Stability against breakup of charges (−1, −1, +2, −1) of masses (1.5, 1.5, 1, 1)

Four point charges move in continuous three-dimensional space, with H = Σ pᵢ²/2mᵢ + Σᵢ<ⱼ qᵢqⱼ/rᵢⱼ and ħ = 1. Particles 1 to 4 have charges −1, −1, +2, −1 and masses 1.5, 1.5, 1, 1. E is the bottom of the spectrum, at zero total momentum, with identical particles symmetric in space. Labels such as 13 name groups of particles. Is there a bound state, and by how much?

All bounds are rounded outwards (lower ones down, upper ones up), with T and the required −V rounded up. Percentages come from the printed numbers and, except the first trial function's, are rounded down.

By the HVZ theorem the continuum starts at the lowest breakup into two fragments. A trial energy proves binding only against lower bounds on those. A fragment with no attraction counts as 0, and a pair with attraction −g/r and ν = 1/mᵢ + 1/mⱼ has −g²/(2ν). Triples are bounded below by a verified local energy (Barta) or by their pairs. Upper bounds come from Gaussians or from their own breakups. Rounded outwards:
13, 23: g = 2, ν = 5/3, energy −1.2
34: g = 2, ν = 2, energy −1
123: [−1.79328, −1.79054], at least 49% below its pair 13
134, 234: [−1.63950, −1.63667], at least 36% below its pair 13

The breakups, up to symmetry, are:
fragments | their charges | energy
123 + 4 | 0, −1 | [−1.79328, −1.79054]
134 + 2 | 0, −1 | [−1.63950, −1.63667]
13 + 24 | +1, −2 | −1.2
12 + 34 | −2, +1 | −1
124 + 3 | −3, +2 | 0
The lowest is 123 + 4.

A first trial function is exp(−Σ aᵢⱼrᵢⱼ²), with a₁₃ = a₂₃ = 0.28, a₃₄ = 0.0019 and the rest zero. Its kinetic energy is (3/2)Σaν ≈ (3/2)(2 × 0.28 × 5/3 + 0.0019 × 2) ≈ 1.406. Each ⟨1/r⟩ is √(8/(πΩ)), where Ω is the pair's resistance in a network of conductances aᵢⱼ: Ω₁₂ = 7.143, Ω₁₃ = Ω₂₃ = 3.571, Ω₁₄ = Ω₂₄ = 529.9, Ω₃₄ = 526.3. The potential energy is 0.5971 − 4 × 0.8445 + 2 × 0.06932 − 2 × 0.06956 ≈ −2.781. The total, about −1.375, is 23% short of −1.79328.

Sums of such Gaussians, symmetrized and with every aᵢⱼ locally optimized as a random search adds terms, under a growing cap on their widths, give in ball arithmetic the upper bounds U. Margins are relative, and rounded down.
Gaussians | U | margin below −1.79328 | below −1.79054 (no proof) | seconds
1 | −1.577 | −12.1% | −12.0% | 0.04
3 | −1.763 | −1.69% | −1.54% | 0.2
8 | −1.785 | −0.462% | −0.310% | 0.5
20 | −1.79107 | −0.124% | 0.0296% | 1.1
60 | −1.79623 | 0.164% | 0.317% | 2.4
200 | −1.79663 | 0.186% | 0.340% | 11

U first passes −1.79328 with 60 Gaussians. The system is bound, by at least 0.00335. A separate splitting of H into triples gives E ≥ −1.8908, so the binding energy is at most 0.101.

In the last trial state (⟨1/r⟩ is rounded so as to raise the energy, and ⟨r⟩ is uncertified):
pairs | qᵢqⱼ | ⟨1/r⟩ | ⟨r⟩ | ⟨r⟩ of the pair alone
12 | +1 | 0.61947 | 2.15 | –
13, 23 | −2 | 1.0101 | 1.57 | 1.25
14, 24 | +1 | 0.26943 | 6.47 | –
34 | −2 | 0.35552 | 6.19 | 1.50
Its potential energy is thus V ≤ −3.5931, and its kinetic energy is found to be T ≤ 0.54238/m₁ + 0.54238/m₂ + 0.98753/m₃ + 0.085938/m₄. For other masses the same state, best dilated, gives E ≤ −V²/(4T). That proves binding if it's below each breakup whose fragments don't have opposite charges, since a 1/r tail binds any that do. For a fragment of three or more, lighter particles keep the lower bound, and ones f times as heavy at worst multiply it by f. For example:
change | T | E ≤ | those breakups ≥ | verdict
m₁ × 0.97 | 1.8079 | −1.7852 | −1.7933 (123 + 4) | undecided
m₁ × 1.03 | 1.7862 | −1.8069 | −1.8471 (123 + 4) | undecided
m₃ × 0.97 | 1.8272 | −1.7664 | −1.7933 (123 + 4) | undecided
m₃ × 1.03 | 1.7679 | −1.8256 | −1.8471 (123 + 4) | undecided
m₄ × 0.97 | 1.7993 | −1.7938 | −1.7933 (123 + 4) | bound
m₄ × 1.03 | 1.7942 | −1.7989 | −1.7933 (123 + 4) | bound
m₁ and m₂ × 0.97 | 1.8191 | −1.7742 | −1.7933 (123 + 4) | undecided
m₁ and m₂ × 1.03 | 1.7756 | −1.8177 | −1.8471 (123 + 4) | undecided
At the original masses it's enough that −V ≥ 3.5900 > √(4 × 1.7967 × 1.79328). The repulsions add up to at most 1.159 and can only raise thresholds, so they could all be 0.26% stronger.

Suppose that only one level of the trial state's symmetry lay below ρ = −1.79328, which isn't proved. With the state's variance of 0.0742 and ρ − U ≥ 0.00335, Temple's inequality would give E ≥ −1.796632 − 0.0742/0.00335 ≥ −24.0, no better than −1.8908. A further calculation, which weights the residual by the inverse kinetic energy (Lehmann and Goerisch), would give −1.8093. Without the hypothesis, this shows only that some level lies between that value and ρ.